8 repelling beads joined by 12 springs

Classical beads a to h move in three dimensions. Each of the springs ab, ac, bc, be, bf, cd, ch, de, dg, dh, ef, eg has the energy r²/2, and each of the 28 pairs of beads adds −ln r, r being their distance. Springs can cross. Enclose the lowest energy E₀.

Bounds are rounded outwards (lower ones down, upper ones up), the best c down, and energies in other dimensions up. Gaps come from the printed bounds.

For any w > 0, −ln r ≥ m(w) − wr²/2 with m = (1 + ln w)/2, and equality at w = 1/r². Giving each pair a weight w leaves Σ m(w) plus a quadratic form in the positions, with the matrix Ω = L − L(w), where L is the springs' graph Laplacian and L(w) that of the weights. So Ω ⪰ 0 proves E₀ ≥ Σ m(w).

Equal weights. The degrees are 2, 4, 4, 4, 4, 2, 2, 2, and det(λ − L) = λ(λ − 2)(λ − 4)(λ − 6)(λ² − 6λ + 6)². Its lowest nonzero root, 1.2679, must cover the eigenvalue 8w of L(w), so w = 0.1584 (rounded down) and E₀ ≥ −11.80.

Paths. There are 12, 14, 2 pairs at graph distances D = 1, 2, 3. Try w = c/D². By Cauchy–Schwarz a pair's r² is at most D times the sum of r² along a shortest path, so it loads each spring there by c/D, shared equally among such paths. The loads, divided by c, are
bc be cd de: 1 + 3/2 + (1/2)/3 = 2.6667
ab ac bf ch dg dh ef eg: 1 + 2/2 + (1/2)/3 = 2.1667
Loads up to 1 keep Ω ⪰ 0, so c ≈ 0.3750. The unrounded c gives m ≈ 0.0096, −0.6836, −1.0890 and E₀ ≥ −11.64. Testing Ω directly allows c = 0.4636, for −8.67.

Free weights. E is convex in the Gram matrix of the beads, so its minimum in 7 dimensions is easy to find, and its unrounded distances give the best w, here rounded down.
pairs | D | r | w | m
ab ac bf ch dg dh ef eg | 1 | 1.489 | 0.45 | 0.1007
bc be cd de | 1 | 1.602 | 0.389 | 0.0279
ad ae bg bh cf cg df eh | 2 | 2.967 | 0.113 | −0.5902
af ah fg gh | 2 | 2.908 | 0.118 | −0.5685
bd ce | 2 | 2.265 | 0.194 | −0.3199
ag fh | 3 | 4.112 | 0.0591 | −0.9143
Ω has the diagonal 0.579, 1.902, 1.902, 1.902, 1.902, 0.579, 0.579, 0.579, and exact elimination finds only the positive pivots 0.579, 1.38, 0.448, 1.67, 1.46, 0.005, 0.005. So E₀ ≥ −8.547. Weights of 14 digits (<0.01 s) give −8.503309, and with the best of 150 descents in 3D,
−8.503309 ≤ E₀ ≤ −8.503308.

Relative to the spring energy, which the virial theorem fixes at 14, the gap is 24% with equal weights, 22% with paths, 1.2% with the best c and under 0.0001% with free weights. The relaxed optimum spans 2 dimensions (numerically), with Σx² = 11.0, 11.0 along its principal axes. In a ground state the form ½ Σ Ω_ij x_i·x_j of the 14-digit weights can't exceed their gap, 1×10⁻⁶. Past its lowest 3, the eigenvalues of that Ω exceed 0.39, so the squared distances from a plane sum to at most 6×10⁻⁶. In 1D the best found is −1.762.